Raising a 2-RDM bound without knowing the answer: 9 electrons in 9 orbitals of the radical [CH]=C=CB=O

The radical C₃H₂BO (SMILES [CH]=C=CB=O, with its heavy atoms numbered from the left). It lies in the xy plane. Bond lengths in Å: C1–C2 1.22; B–O 1.20. We keep 9 electrons in 9 localized ROHF/6-31G* orbitals of the doublet, and freeze the other 24. Filled in the mean field: 1 = πz(B–O), 2 = π(B–O), 3 = πz(C1–C2), 4 = π(C1–C2). Half filled: 5 = pz(C1) − pz(C3). Empty: 6 = π*(B–O), 7 = π*(C1–C2), 8 = πz*(B–O), 9 = πz*(C1–C2).

H = Σ h_pq E_pq + ½ Σ (pq|rs)(E_pq E_rs − δ_qr E_ps), where E_pq = a_p†a_q + b_p†b_q, and a and b annihilate up and down electrons. Our bounds are for this finite model, defined by these rounded integrals, with h_pq = h_qp, (pq|rs) = (qp|rs) = (rs|pq) and all others zero. Repulsion integrals under 10 were replaced by their mean field. All energies are in millihartree.
h11 = −3041, h22 = −3044, h33 = −2589, h44 = −2553, h55 = −2323, h66 = −2370, h77 = −2224, h88 = −2309, h99 = −2179, h13 = −17, h15 = −81, h18 = 245, h24 = −5, h26 = 260, h35 = 5, h38 = 17, h39 = 114, h46 = 31, h47 = 155, h58 = 98, h59 = −14, h67 = 13, h89 = −48
(11|11) = 634, (11|22) = 580, (11|33) = 147, (11|44) = 136, (11|55) = 212, (11|66) = 443, (11|77) = 140, (11|88) = 452, (11|99) = 145, (22|22) = 639, (22|33) = 146, (22|44) = 136, (22|55) = 207, (22|66) = 474, (22|77) = 140, (22|88) = 425, (22|99) = 144, (33|33) = 439, (33|44) = 417, (33|55) = 317, (33|66) = 182, (33|77) = 430, (33|88) = 193, (33|99) = 454, (44|44) = 482, (44|55) = 279, (44|66) = 166, (44|77) = 487, (44|88) = 171, (44|99) = 438, (55|55) = 417, (55|66) = 261, (55|77) = 296, (55|88) = 289, (55|99) = 323, (66|66) = 485, (66|77) = 173, (66|88) = 432, (66|99) = 179, (77|77) = 520, (77|88) = 179, (77|99) = 466, (88|88) = 460, (88|99) = 190, (99|99) = 494
(12|12) = 28, (15|15) = 16, (16|16) = 11, (18|18) = 105, (26|26) = 117, (28|28) = 10, (34|34) = 17, (35|35) = 73, (37|37) = 13, (39|39) = 109, (47|47) = 135, (49|49) = 13, (58|58) = 39, (59|59) = 60, (68|68) = 19, (79|79) = 19
(11|15) = 63, (11|18) = −118, (11|26) = −114, (11|35) = −30, (11|47) = −18, (11|58) = −68, (11|59) = −27, (22|15) = 55, (22|18) = −104, (22|26) = −133, (22|35) = −28, (22|47) = −18, (22|58) = −61, (22|59) = −26, (33|15) = −19, (33|18) = 15, (33|26) = 20, (33|35) = 43, (33|39) = −44, (33|46) = −10, (33|47) = −27, (33|58) = 40, (33|59) = 25, (44|15) = −15, (44|18) = 12, (44|26) = 17, (44|35) = 65, (44|39) = −20, (44|46) = −12, (44|58) = 31, (44|59) = 46, (55|15) = −25, (55|18) = 23, (55|26) = 27, (55|35) = −62, (55|38) = −24, (55|47) = −28, (55|58) = 56, (55|59) = −58, (55|89) = −22, (66|15) = 15, (66|35) = −43, (66|39) = −12, (66|47) = −28, (66|58) = −45, (66|59) = −39, (77|15) = −17, (77|18) = 13, (77|26) = 18, (77|35) = 57, (77|39) = −29, (77|46) = −13, (77|47) = −12, (77|58) = 35, (77|59) = 44, (88|15) = 11, (88|35) = −53, (88|39) = −12, (88|47) = −30, (88|58) = −42, (88|59) = −47, (99|15) = −19, (99|18) = 14, (99|26) = 19, (99|35) = 52, (99|39) = −36, (99|46) = −11, (99|47) = −16, (99|58) = 42, (99|59) = 37
(12|68) = 15, (15|18) = −35, (15|26) = −32, (15|58) = −12, (16|28) = 11, (18|26) = 89, (26|58) = 12, (34|79) = 16, (35|38) = 15, (35|39) = 25, (35|47) = 41, (35|58) = −14, (35|59) = 60, (35|89) = 15, (37|49) = 13, (38|47) = 11, (38|58) = −13, (38|59) = 13, (39|47) = 93, (39|59) = 35, (47|59) = 47, (58|59) = −13, (59|89) = 15

We want a good lower bound on the energy E of the lowest doublet, and will compare with a trial state only at the end. The variational 2-RDM (two-electron reduced density matrix) lower bound, or bootstrap, is a semidefinite program. Its unknowns are the one- and two-body moments (expectation values), and it minimizes ⟨H⟩ under conditions that the true state meets. The moments that it finds, the minimizer, need not be those of any state. They can be taken real, and averaged over spin rotations and the changes of orbitals' signs that leave H unchanged. For an open shell, averaging over rotations makes the program smaller but the bound weaker. We start with the sum rules ⟨N⟩ = 9, ⟨E_pq N⟩ = 9⟨E_pq⟩ and ⟨S²⟩ = ¾, and with ⟨O†O⟩ ≥ 0 for every O that removes two electrons (the P condition), adds two (Q) or moves one (G). At each step we try further conditions, going on to larger ones, up to a limit, if none gains much. We shortlist them by their results, and from that list keep the cheapest that gains at least half as much as the best.

For orbital 1, say, α1 = a1†a1, β1 = b1†b1, α1′ = 1 − α1, n1 = E11, m1 = 2 − n1, q1 = n1 − 1, S1 is its spin, and z1, s1 and d1 project on zero, single and double occupation. Numbers are computed in floating point unless they are called proved. Proved bounds are rounded outwards. Unproved energies and gains can be off by 1 in their last digit, as we round them so that they add up. Working uses the printed numbers, an expectation value given without working uses the unrounded moments, and a 0 may be a small number rounded.

Step 1. P, Q and G give −14619.239. We show a few of the moments, rounded, in units of 10⁻⁴.
moment | meaning | minimizer
m3 | holes in πz(C1–C2) | 806
m4 | holes in π(C1–C2) | 701
n9 | electrons in πz*(C1–C2) | 667
m3n9 | holes in πz(C1–C2) times electrons in πz*(C1–C2) | 1164
m4n7 | holes in π(C1–C2) times electrons in π*(C1–C2) | 1074
m1n8 | holes in πz(B–O) times electrons in πz*(B–O) | 803
S5·S9 | spin correlation of orbital 5 and πz*(C1–C2) | −229
S3·S5 | spin correlation of πz(C1–C2) and orbital 5 | −201
S2·S6 | spin correlation of π(B–O) and π*(B–O) | −162
E93E74 | electrons from πz(C1–C2) to πz*(C1–C2) and from π(C1–C2) to π*(C1–C2) | −2748
E74² | a pair from π(C1–C2) to π*(C1–C2) | −2670
E81E62 | electrons from πz(B–O) to πz*(B–O) and from π(B–O) to π*(B–O) | −2559

Erdahl's T1 condition is ⟨O†O + OO†⟩ ≥ 0 for any sum O of products of three annihilators. The three-body terms cancel. T2 is like T1, but for products of a creator followed by two annihilators. The negative eigenvalues of the whole T1 matrix, over spin orbitals, add up to −8110 in those units, with most weight on products of the orbitals 359 (9%), 349 (5%), 459 (4%) and 158 (4%). Those of T2 add up to −35047, led by 9†59 (2%), 9†39 (2%), 3†35 (2%) and 3†39 (2%).

To find the numbered tests, we scan thousands of simple inequalities at the minimizer, and pick a few that it breaks, favouring short ones with a large estimated gain.

(1) An odd number of electrons in πz(C1–C2), orbital 5 and πz*(C1–C2) leaves a net spin. With Y = m3 − q5 − n9 and T = S3 + S5 + S9, Y + 2Tz is odd, so its square is at least 1, and averaging over rotations gives 3Y² + 4T² ≥ 3.
⟨Y²⟩ = ⟨1 + m3 + n9 + 2 z3 − s5 + 2 d9 − 2 m3q5 − 2 m3n9 + 2 q5n9⟩ = 10000 + 806 + 667 + 2(273) − 9581 + 2(246) − 2(102) − 2(1164) + 2(−108) = 182
⟨T²⟩ = ⟨¾ s3 + ¾ s5 + ¾ s9 + 2 S3·S5 + 2 S3·S9 + 2 S5·S9⟩ = ¾(260) + ¾(9581) + ¾(176) + 2(−201) + 2(−44) + 2(−229) ≈ 6565
⟨3Y² + 4T² − 3⟩ = 3(182) + 4(6565) − 30000 = −3194, which is impossible.

(2) X = m4 − n7, or 2 less the electrons in π(C1–C2) and π*(C1–C2), takes integer values, so X² ≥ X.
⟨X⟩ = ⟨m4 − n7⟩ = 701 − 642 = 59
⟨X²⟩ = ⟨m4 + n7 + 2 z4 + 2 d7 − 2 m4n7⟩ = 701 + 642 + 2(204) + 2(206) − 2(1074) = 15
⟨½X(X − 1)⟩ = ½(15) − ½(59) = −22, which is impossible.

(3) W = S5·S9 − S4·S9 vanishes unless πz*(C1–C2) has an unpaired electron. If only orbital 5 has one too, W ≥ −¾, and if only 4 has, W ≥ −¼. If both have, W is 0 in the quartet and ±½√3 in the doublets. So, rounding down, W ≥ −⅞ s9.
⟨⅞ s9 + S5·S9 − S4·S9⟩ = ⅞(176) + (−229) − 72 = −147, which is impossible.

Braces limit O to some orbitals. Three sets in braces give the orbitals for each of O's three factors. Doublet or quartet limits O to that spin. We can ask that a few orbitals have a positive reduced density matrix, with only the electron numbers and spins that the other orbitals can complete. Its higher moments are new unknowns, shared with any other condition on those orbitals.
A condition's cost is its number of Lagrange multipliers: one for an equation or inequality, and r(r + 1)/2 for each spin block with r rows, which makes 10044 for P, Q and G. Its least eigenvalue is that of its matrix at the current minimizer, in the moments' units, with a row for each distinct product of operators. Its gain is the rise in the bound when we add it and solve again. A density matrix has a row for each allowed state. Higher moments are chosen to make the least eigenvalue as large as possible, even where kept conditions share them.
To search for good orbitals for a type of condition, we estimate the gains of many choices, solve with up to three of the most promising, and list the best. Other candidates may just take the orbitals of a numbered test. In all we solve with 13 conditions, and list 9.
condition | cost | least eigenvalue | gain
(3) alone | 1 | – | 0.169
density matrix of {4,7} | 15 | −2.9 | 0.115
(2) for every choice of orbitals | 36 | – | 0.115
density matrix of {3,5,9} | 105 | −12 | 3.622
density matrix of {4,5,9} | 105 | −14 | 0.461
density matrices of {2,5,6} and {3,5,9} | 210 | −12 | 3.674
T1 on {3,5,8,9} | 220 | −139 | 3.753
quartet T2 on {3,5,9}†{1,5,8,9}{3,5,8,9} | 465 | −198 | 3.053
T2 on {3,4,7,9}†{3,5}{3,5,9} | 606 | −187 | 3.303
We keep the density matrix of {3,5,9}, and the bound rises to −14615.617.

Step 2. From here on we mostly pick moments that have changed a lot, or that a test below depends on.
moment | meaning | last minimizer | minimizer
S5·S6 | spin correlation of orbital 5 and π*(B–O) | 84 | 3
S5·S8 | spin correlation of orbital 5 and πz*(B–O) | −134 | −173
S5·S9 | spin correlation of orbital 5 and πz*(C1–C2) | −229 | −121
S8·S9 | spin correlation of πz*(B–O) and πz*(C1–C2) | 13 | −36
E43E97 | electrons from πz(C1–C2) to π(C1–C2) and from π*(C1–C2) to πz*(C1–C2) | −583 | −645

The negative eigenvalues of T1 add up to −6952, led by 158 (6%), 457 (5%), 359 (3%) and 459 (3%). Those of T2 add up to −31451, led by 8†58 (2%), 8†18 (2%), 7†47 (1%) and 5†18 (1%).

(4) While πz*(B–O) holds one electron, the other orbitals have spin 0 or 1, to make ½ in all. Then S8·S = ½(S² + S8² − (S − S8)²) is ¾ or −¼. So S8·S ≥ −¼ s8.
⟨S8·S⟩ = ⟨¾ s8 + S1·S8 + S2·S8 + S3·S8 + S4·S8 + S5·S8 + S6·S8 + S7·S8 + S8·S9⟩ = ¾(135) + (−108) + 27 + (−74) + 14 + (−173) + (−21) + (−6) + (−36) ≈ −276
⟨¼ s8 + S8·S⟩ = ¼(135) + (−276) ≈ −242, which is impossible.

(5) The spin of πz*(B–O) can't pair fully with πz(B–O), πz(C1–C2) and orbital 5 at once. They have spin j ≤ 3/2, and its product with a spin ½ is at least −(j + 1)/2. So S8·(S1 + S3 + S5) ≥ −(5/4) s8.
⟨(5/4) s8 + S1·S8 + S3·S8 + S5·S8⟩ = (5/4)(135) + (−108) + (−74) + (−173) ≈ −186, which is impossible.

We solve with 13 conditions, and list 10.
condition | cost | least eigenvalue | gain
(4) alone | 1 | – | 0.455
(5) alone | 1 | – | 0.370
(4) for every choice of orbitals | 9 | – | 0.455
density matrices of {1,5,8} and {4,5,7} | 210 | −12 | 1.606
T1 on {3,5,8,9} | 220 | −52 | 0.915
T2 on {1,5,8}†{1,5}{5,8} | 276 | −110 | 1.328
quartet T2 on {1,3,5,8}†{1,5,8,9}{3,5,8,9} | 820 | −140 | 2.566
T1 on {3,4,5,7,9} | 875 | −149 | 2.232
density matrix of {1,5,8,9} | 945 | −2.3 | 3.054
density matrix of {1,3,5,8} | 945 | −2.6 | 2.908
We keep the density matrices of {1,5,8} and {4,5,7}, and the bound rises to −14614.011.

Step 3.
moment | meaning | last minimizer | minimizer
m4 | holes in π(C1–C2) | 671 | 649
S5·S6 | spin correlation of orbital 5 and π*(B–O) | 3 | 40
S5·S7 | spin correlation of orbital 5 and π*(C1–C2) | 107 | 4
S5·S8 | spin correlation of orbital 5 and πz*(B–O) | −173 | −47
E98 | an electron from πz*(B–O) to πz*(C1–C2) | 57 | 124

The negative eigenvalues of T1 add up to −6581, led by 238 (4%), 357 (3%), 359 (3%) and 459 (3%). Those of T2 add up to −31439, led by 7†47 (1%), 4†47 (1%), 9†38 (1%) and 9†39 (1%).

(6) The spin of π(B–O) can couple to π(C1–C2) only while that holds one electron, and S2·S4 is −¾ in a singlet and ¼ in a triplet. So S2·S4 ≤ ¼ s4.
⟨¼ s4 − S2·S4⟩ = ¼(226) − 105 = −48.5, which is impossible.

(7) An odd number of electrons in orbital 5 leaves a net spin. With Y = q5 and T = 2 S2 − S5 + 2 S6, Y + 2Tz is odd, so 3Y² + 4T² ≥ 3.
⟨Y²⟩ = ⟨1 − s5⟩ = 10000 − 9786 = 214
⟨T²⟩ = ⟨3 s2 + ¾ s5 + 3 s6 − 4 S2·S5 + 8 S2·S6 − 4 S5·S6⟩ = 3(243) + ¾(9786) + 3(225) − 4(70) + 8(−162) − 4(40) = 7007.5
⟨3Y² + 4T² − 3⟩ = 3(214) + 4(7007.5) − 30000 = −1328, which is impossible.

We solve with 13 conditions, and list 9.
condition | cost | least eigenvalue | gain
(6) alone | 1 | – | 0.021
(6) for every choice of orbitals | 72 | – | 0.060
density matrix of {2,5,6} | 105 | −6.7 | 0.117
density matrices of {2,5,6}, {3,4,7} and {4,7,9} | 315 | −6.7 | 0.964
quartet T2 on {3,4,5,7,9}†{7,9}{3,4,9} | 325 | −46 | 0.724
T1 on {3,5,7,8,9} | 875 | −80 | 1.519
density matrix of {1,5,8,9} | 945 | −1.7 | 1.522
density matrix of {3,5,8,9} | 945 | −2.6 | 2.949
T2 on {3,4,5,7,9}†{7}{3,4,6,7,9} | 1245 | −59 | 1.157
We keep T1 on {3,5,7,8,9}, and the bound rises to −14612.492.

Step 4.
moment | meaning | last minimizer | minimizer
z4 | π(C1–C2) empty | 211 | 224
S3·S8 | spin correlation of πz(C1–C2) and πz*(B–O) | −130 | −85
S4·S7 | spin correlation of π(C1–C2) and π*(C1–C2) | −151 | −150
S8·S9 | spin correlation of πz*(B–O) and πz*(C1–C2) | −42 | −81
E85 | an electron from orbital 5 to πz*(B–O) | −181 | −173

The negative eigenvalues of T1 add up to −5520, led by 347 (4%), 459 (4%), 158 (4%) and 357 (3%). Those of T2 add up to −26243, led by 7†47 (2%), 4†47 (2%), 6†26 (1%) and 4†27 (1%).

(8) The spin of π(C1–C2) can't pair fully with πz(C1–C2), π*(B–O) and π*(C1–C2) at once. They have spin j ≤ 3/2. So S4·(S3 + S6 + S7) ≥ −(5/4) s4.
⟨(5/4) s4 + S3·S4 + S4·S6 + S4·S7⟩ = (5/4)(211) + (−102) + (−109) + (−150) ≈ −97, which is impossible.

We solve with 10 conditions, and list 7.
condition | cost | least eigenvalue | gain
density matrices of {2,4,6}, {2,5,6}, {3,4,7} and {4,7,9} | 420 | −7.5 | 0.752
T2 on {3,5,7,9}†{4,7}{4,9} | 484 | −37 | 0.543
quartet T2 on {3,4,7,9}†{3,5,7,9}{4,5,7,9} | 820 | −56 | 0.794
T1 on {3,4,5,7,9} | 875 | −60 | 1.699
density matrix of {3,4,7,9} | 945 | −1.5 | 1.982
density matrix of {3,4,6,7} | 945 | −2.4 | 0.595
density matrix of {3,5,8,9} | 945 | −1.8 | 1.690
We keep T1 on {3,4,5,7,9}, and the bound rises to −14610.793.

Step 5.
moment | meaning | last minimizer | minimizer
m2q5 | holes in π(B–O) times excess electrons in orbital 5 | 56 | 80
n7n9 | electrons in π*(C1–C2) times electrons in πz*(C1–C2) | 402 | 250
S3·S7 | spin correlation of πz(C1–C2) and π*(C1–C2) | 78 | 43
S4·S6 | spin correlation of π(C1–C2) and π*(B–O) | −109 | −120
E53E93 | electrons from πz(C1–C2) to orbital 5 and from πz(C1–C2) to πz*(C1–C2) | −26 | −74

The negative eigenvalues of T1 add up to −3749, led by 158 (5%), 146 (4%), 256 (4%) and 138 (4%). Those of T2 add up to −18058, led by 7†47 (2%), 6†26 (2%), 4†47 (2%) and 8†18 (1%).

(9) W = 2 S2·S6 + S4·S6 vanishes unless π*(B–O) has an unpaired electron. If only orbital 2 has one too, W ≥ −3/2, and if only 4 has, W ≥ −¾. If both have, W is ¾ in the quartet and −¾ ± ½√3 in the doublets. So, rounding down, W ≥ −(13/8) s6.
⟨(13/8) s6 + 2 S2·S6 + S4·S6⟩ = (13/8)(226) + 2(−163) + (−120) ≈ −79, which is impossible.

(10) This tests the spins and occupations of π(B–O), orbital 5 and π*(B–O) with the T1 operators u = a2b5a6 and v = b2a5a6, writing (u,v) for ⟨u†v + vu†⟩.
(u,u) = ⟨α2β5α6 + α2′β5′α6′⟩ = ⟨¼ m2 + ¼ n6 − ¼ m2q5 − ¼ m2n6 + ¼ q5n6 − ⅓ S2·S5 + ⅓ S2·S6 − ⅓ S5·S6⟩ = ¼(488) + ¼(491) − ¼(80) − ¼(736) + ¼(59) − ⅓(58) + ⅓(−163) − ⅓(36) ≈ −30, which is already impossible
(v,v) = ⟨β2α5α6 + β2′α5′α6′⟩ = ⟨¼ m2 + ¼ n6 − ¼ m2q5 − ¼ m2n6 + ¼ q5n6 − ⅓ S2·S5 − ⅓ S2·S6 + ⅓ S5·S6⟩ = ¼(488) + ¼(491) − ¼(80) − ¼(736) + ¼(59) − ⅓(58) − ⅓(−163) + ⅓(36) = 102.5
(u,v) = ⟨−a2†b5†b2a5⟩ = ⟨⅔ S2·S5⟩ = ⅔(58) ≈ 39
For O = 6u − v, (O,O) = 36(−30) + 102.5 − 12(39) = −1445.5, which is impossible.

We solve with 20 conditions, and list 12. From a long list like this one we also drop some at random, but never the best of all.
condition | cost | least eigenvalue | gain
(9) alone | 1 | – | 0.046
(10) with any coefficients | 3 | −41 | 0.079
density matrix of {2,5,6} | 105 | −5.8 | 0.089
quartet T2 on {1,8}†{1,5,8,9}{3,5,8,9} | 210 | −45 | 0.306
(9) for every choice of orbitals | 504 | – | 0.049
T2 on {3,4,5,8,9}†{2}{4,5,6} | 585 | −73 | 0.300
density matrix of {1,2,6,8} | 945 | −0.60 | 0.537
density matrices of {1,2,6,8} and {2,4,5,6} | 1890 | −2.0 | 0.791
T1 on {1,3,5,6,8,9} | 2695 | −66 | 1.087
quartet T2 on {1,2,5,6,8}†{1,5,6,8,9}{3,5,6,8,9} | 2850 | −51 | 0.671
T1 on {1,2,3,5,6,8,9} | 6958 | −76 | 2.134
quartet T2 on {1,2,3,5,6,8,9}†{1,4,5,6,7,8}{2,4,5,6,7,8} | 10878 | −38 | 1.061
We keep T1 on {1,3,5,6,8,9}, and the bound rises to −14609.706.

Step 6.
moment | meaning | last minimizer | minimizer
S1·S3 | spin correlation of πz(B–O) and πz(C1–C2) | 55 | 18
S1·S6 | spin correlation of πz(B–O) and π*(B–O) | 33 | 37
S1·S9 | spin correlation of πz(B–O) and πz*(C1–C2) | 43 | −2
S2·S6 | spin correlation of π(B–O) and π*(B–O) | −163 | −166
E51E62 | electrons from πz(B–O) to orbital 5 and from π(B–O) to π*(B–O) | 742 | 787

The negative eigenvalues of T1 add up to −2865, led by 267 (7%), 146 (5%), 247 (5%) and 148 (4%). Those of T2 add up to −15077, led by 7†47 (2%), 4†26 (2%), 6†26 (2%) and 4†47 (2%).

(11) This tests the spins and occupations of π(B–O), π(C1–C2) and π*(B–O) with the T2 operators u = b6†a2a6, v = b1†a1a2 and w = b4†a2a4.
(u,u) = ⟨α2α6β6′ + α2′α6′β6⟩ = ⟨½ n6 − d6 + ⅔ S2·S6⟩ = ½(495) − 133 + ⅔(−166) ≈ 3.8
(v,v) = ⟨α1β1′α2 + α1′β1α2′⟩ = ⟨½ m1 − z1 + ⅔ S1·S2⟩ = ½(505) − 122 + ⅔(−52) ≈ 96
(w,w) = ⟨α2α4β4′ + α2′α4′β4⟩ = ⟨½ m4 − z4 + ⅔ S2·S4⟩ = ½(657) − 196 + ⅔(110) ≈ 206
(u,v) = ⟨a1†b6†b1a6⟩ = ⟨−⅔ S1·S6⟩ = −⅔(37) ≈ −24.7
(u,w) = ⟨−a4†b6†b4a6⟩ = ⟨⅔ S4·S6⟩ = ⅔(−119) ≈ −79
(v,w) = ⟨a1†b4†b1a4⟩ = ⟨−⅔ S1·S4⟩ = −⅔(6) = −4
For O = 4u + v + w, (O,O) = 16(3.8) + 96 + 206 + 8(−24.7) + 8(−79) + 2(−4) ≈ −475, which is impossible.

T2′ extends T2 by letting each of its two squares add its own single annihilators, on any of the same orbitals, to O.
We solve with 9 conditions, and list 8.
condition | cost | least eigenvalue | gain
T2 on {1,4,6}†{2}{1,4,6} | 216 | −74 | 0.110
density matrix of {1,2,6,8} | 945 | −0.53 | 0.394
density matrices of {1,2,6,8} and {2,4,5,6} | 1890 | −2.1 | 0.584
T1 on {1,2,3,5,6,8,9} | 6958 | −58 | 1.047
quartet T2 on {1,2,6,8}†{1,3,4,5,6,7,8,9}{2,3,4,5,6,7,8,9} | 10440 | −34 | 0.477
T2′ on {1,2,5,6,8,9} | 30201 | −69 | 1.893
all of T1 | 32490 | −83 | 2.005
T2 on {1,2,6,8,9}†{2,3,6,8}{1,2,3,4,5,7,8} | 33835 | −75 | 0.803
We keep T1 on {1,2,3,5,6,8,9}, and the bound rises to −14608.659.

We stop here, at our limit of six steps.

How much is still missing? The bound has risen by 10.580, while the sum of T2's negative eigenvalues, in units of 10⁻³, has gone from −3505 to −1132. But that sum can't see what T2 itself misses, so a small one doesn't mean a small gap. To know, we need an upper bound.
A configuration lists the number of electrons in each orbital. The upper bound comes from a trial state, here the lowest doublet eigenvector, at −14601.227. Its main configurations, with their weights rounded down, are 222210000 88.7%, 221210001 1.8%, 112211010 1.5%, 222010200 1.4%, 221110101 1.3%, 202212000 0.91%. So the gap was 18.012 and is now 7.432, with 59% of it closed.

These six additions cost 11718. Leaving out each addition in turn would lose 0.056, 0.028, 0.069, 1.473, 0.000 and 1.047. So T1 on {1,3,5,6,8,9} could now be dropped. For comparison, P, Q and G would leave 6.537 with all of T1 at a cost of 32490, or 1.151 with all of T2′ at a cost of 332028.

For the member of the multiplet with Sz = S, which S₊ annihilates, instead of the average over rotations, P, Q and G alone would cost 29151 and leave an energy gap of 8.123.

For the conditions that we kept, the Lagrange multipliers write H as a constant plus terms with nonnegative expectation values (a sum-of-squares certificate, too long to print). Rounding them and the trial state, checking in exact arithmetic and rounding the result outwards proves −14608.660 ≤ E ≤ −14601.227.
Evaluating the certificate in the trial state shows where the remaining gap is, rounded so as to add up: 0.363 in P, 0.341 in Q, 4.585 in G, 0.141 in the density matrix of {3,5,9}, 0.070 in the density matrices of {1,5,8} and {4,5,7}, 0.202 in T1 on {3,5,7,8,9}, 0.516 in T1 on {3,4,5,7,9} and 1.214 in T1 on {1,2,3,5,6,8,9}. The other condition has under 0.001.